Error bounds on the dipole moment μ_y of furfural

Furfural, C₅H₄O₂, has the SMILES O=Cc1ccco1, whose order numbers its heavy atoms. It is held planar, with these (y, z) in Å: O1 (0.30, 2.90), C2 (−0.52, 2.00), C3 (−0.17, 0.59), C4 (1.03, −0.08), C5 (0.72, −1.47), C6 (−0.64, −1.55), O7 (−1.20, −0.32). Hydrogens lie on the outer bisectors, with C–H = 1.09 Å. Ĥ is the Coulomb Hamiltonian of 8 π electrons (42 more are frozen) in 7 orbitals: π₁² π₂² π₃² π₄² of Hartree–Fock (RHF) in cc-pVDZ, and the 3 virtual π combinations closest to the STO-3G space. Its rounded integrals define a finite-basis problem, not the continuum one. Energies are in mEh, with totals counted from E(RHF) = −341.377 Eh. The Fock levels are π₁ −659 (58% on O7), π₂ −530 (55% on O1), π₃ −415 (36% on C5), π₄ −335 (35% on C3), π₅ 156 (25% on C2), π₆ 291 (33% on C5) and π₇ 376 (28% each on C3 and C4). Percentages are uncertified weights of orbitals on atoms and, below, of vectors in excitations i → a of the RHF determinant (only the largest are listed).

ψ is the lowest of 490 ¹A′ states (in Cs), and A is the dipole moment μ_y, Σqy over all charges q, about the centre of nuclear charge (in D). Operators are projected on these states. Atomic orbitals are the valence STO-3G functions, projected on the active orbitals and Löwdin-orthogonalized. Enclose ⟨A⟩ in ψ from the means E, a and standard deviations σ, Δ of Ĥ, A in trial states φ: configuration interaction truncated by excitation rank. A sharp floor under the second level may be used. Bounds are rounded outwards. Widths are taken from the printed bounds; other table entries, intermediate steps and diagnostics use unrounded values.

As an exception, ratios quoted in the text come from the printed numbers. Bounds on sin θ and the margin after ± are rounded up, and the worst-case cos θ down.

The one-electron matrix of A has the rounded eigenvalues −5.34, −3.82, −1.77, 0.38, 2.1, 2.66, 5.32, and the frozen electrons add −2.56. Filling the unrounded ones from either end with 4 pairs gives A₋ = −23.7 ≤ A ≤ A₊ = 18.4. Shell by shell, RHF gives −2.564 (frozen electrons) + 2×3.377 (π₁) − 2×0.134 (π₂) − 2×1.880 (π₃) − 2×0.343 (π₄) ≈ −0.52. The determinant's Δ² = 2×2.26² (π₃ → π₅) + 2×1.93² (π₄ → π₇) + 2×1.75² (π₄ → π₆) + 2×1.71² (π₃ → π₆) + 2×1.44² (π₂ → π₅) + 2×0.993² (π₂ → π₆) + … ≈ 6.21², and its σ² = 254² is 9.6% π₂² → π₅², 6.7% π₂² → π₅ π₇ and 6.1% π₂² → π₅ π₆. The second ¹A′ level (25% π₃ → π₅), rounded down, is β = 215. A verified Cholesky factorization of Ĥ − β plus a rank-one term proves that only ψ lies below it (this step needs the whole matrix, and is not timed below).

Write ψ = φ cos θ + χ sin θ, with χ ⊥ φ. Any admixture of levels above β adds to the spread of φ's energy, so (Temple, Eckart) tan θ ≤ σ/(β − E), which for CISD is 83.36/(215 + 72.8): at worst, sin θ = 0.2783 and cos θ = 0.9604. If B ⪰ 0 has mean b in φ, Cauchy–Schwarz gives ⟨B⟩ ≥ ⟨ψ|B|φ⟩²/b ≥ (b cos θ − Δ sin θ)²/b for a positive bracket (Weinhold). Here a = −0.33 and Δ = 5.266. For B = A + 23.7 the bracket is 23.37×0.9604 − 5.266×0.2783 = 20.98, so ⟨A⟩ ≥ −23.7 + 20.98²/23.37 ≈ −4.9. For B = 18.4 − A the bracket is 18.73×0.9604 − 5.266×0.2783 = 16.52, so ⟨A⟩ ≤ 18.4 − 16.52²/18.73 ≈ 3.9. Without Δ, the bound a ± (A₊ − A₋) sin θ = −0.33 ± 11.8 is 2.7 times as wide.

The same steps for each trial state, with the milliseconds taken to find it, give:
φ | dimension | ms | E | σ | a | Δ | sin θ ≤ | lower | upper
RHF | 1 | <0.1 | 0.0 | 254 | −0.52 | 6.21 | 0.764 | −19.2 | 15.5
CISD | 91 | 0.6 | −72.8 | 83.4 | −0.33 | 5.27 | 0.279 | −4.9 | 3.9
CISDT | 255 | 3 | −73.4 | 79.8 | −0.32 | 5.24 | 0.267 | −4.6 | 3.7
CISDTQ | 420 | 8 | −77.3 | 13.1 | −0.28 | 5.13 | 0.0447 | −0.79 | 0.21
CISDTQ5 | 480 | 12 | −77.3 | 11.3 | −0.28 | 5.12 | 0.0388 | −0.72 | 0.14

Every interval contains the RHF value, −0.523, so the direction of the correlation shift is not decided. The sign of ⟨A⟩ is left open. The width at CISDTQ5 is 3.6 times 0.240, the distance from RHF's −0.523 to the uncertified true −0.283.

Diagonalization (uncertified) gives E₀ = −77.35 and ⟨A⟩ = −0.283, and locates the slack. For some of the trial states, the table compares the bound on sin θ that an exact E₀ would allow with the true value, and then shows what the error χ is made of and how much it changes ⟨A⟩:
φ | E − E₀ | Eckart's √((E − E₀)/(β − E₀)) | true sin θ | χ | cosine of χ and (A − a)φ | linear term, sin 2θ ⟨χ, Aφ⟩ | ⟨A⟩ − a
CISD | 4.6 | 0.13 | 0.060 | 70% quadruples | 0.071 | 0.045 | 0.051
CISDT | 4.0 | 0.12 | 0.053 | 88% quadruples | 0.055 | 0.031 | 0.036
CISDTQ | 0.070 | 0.016 | 0.0055 | 64% 6-fold excitations | 0.024 | 0.0014 | 0.0015
CISDTQ5 | 0.050 | 0.014 | 0.0045 | 97% 6-fold excitations | 0.017 | 0.00079 | 0.00086

At CISDT, the bound on sin θ is 5.0 times the truth: it allows for an error only 292 above E₀, while the root-mean-square excitation is 1500. For CISDT, (A − a)φ is 89% singles and χ mainly quadruples, and taking the two as parallel overstates the linear term 18-fold.

With CISDTQ5's sin θ ≤ 0.0388, other observables are bounded too:
observable | range | RHF | a | Δ | lower | upper
π population of C6, the number of electrons in its atomic orbital | [0, 2] | 1.006 | 1.035 | 0.599 | 0.987 | 1.083
occupation of π₅, the number of electrons in that orbital | [0, 2] | 0 | 0.094 | 0.370 | 0.067 | 0.126

Varying C2–C3 (moving its two sides rigidly), with new orbitals, CISDTQ5 gives:
C2–C3 | β − E | σ | sin θ ≤ | range | a | Δ | lower | upper
1.30 Å | 277 | 10.4 | 0.0375 | [−23.7, 18.5] | −0.17 | 5.09 | −0.59 | 0.24
1.45 Å | 292 | 11.3 | 0.0388 | [−23.7, 18.4] | −0.28 | 5.12 | −0.72 | 0.14
1.60 Å | 304 | 11.9 | 0.0392 | [−23.7, 18.4] | −0.38 | 5.15 | −0.82 | 0.05
1.70 Å | 308 | 12.1 | 0.0394 | [−23.7, 18.3] | −0.45 | 5.16 | −0.89 | −0.01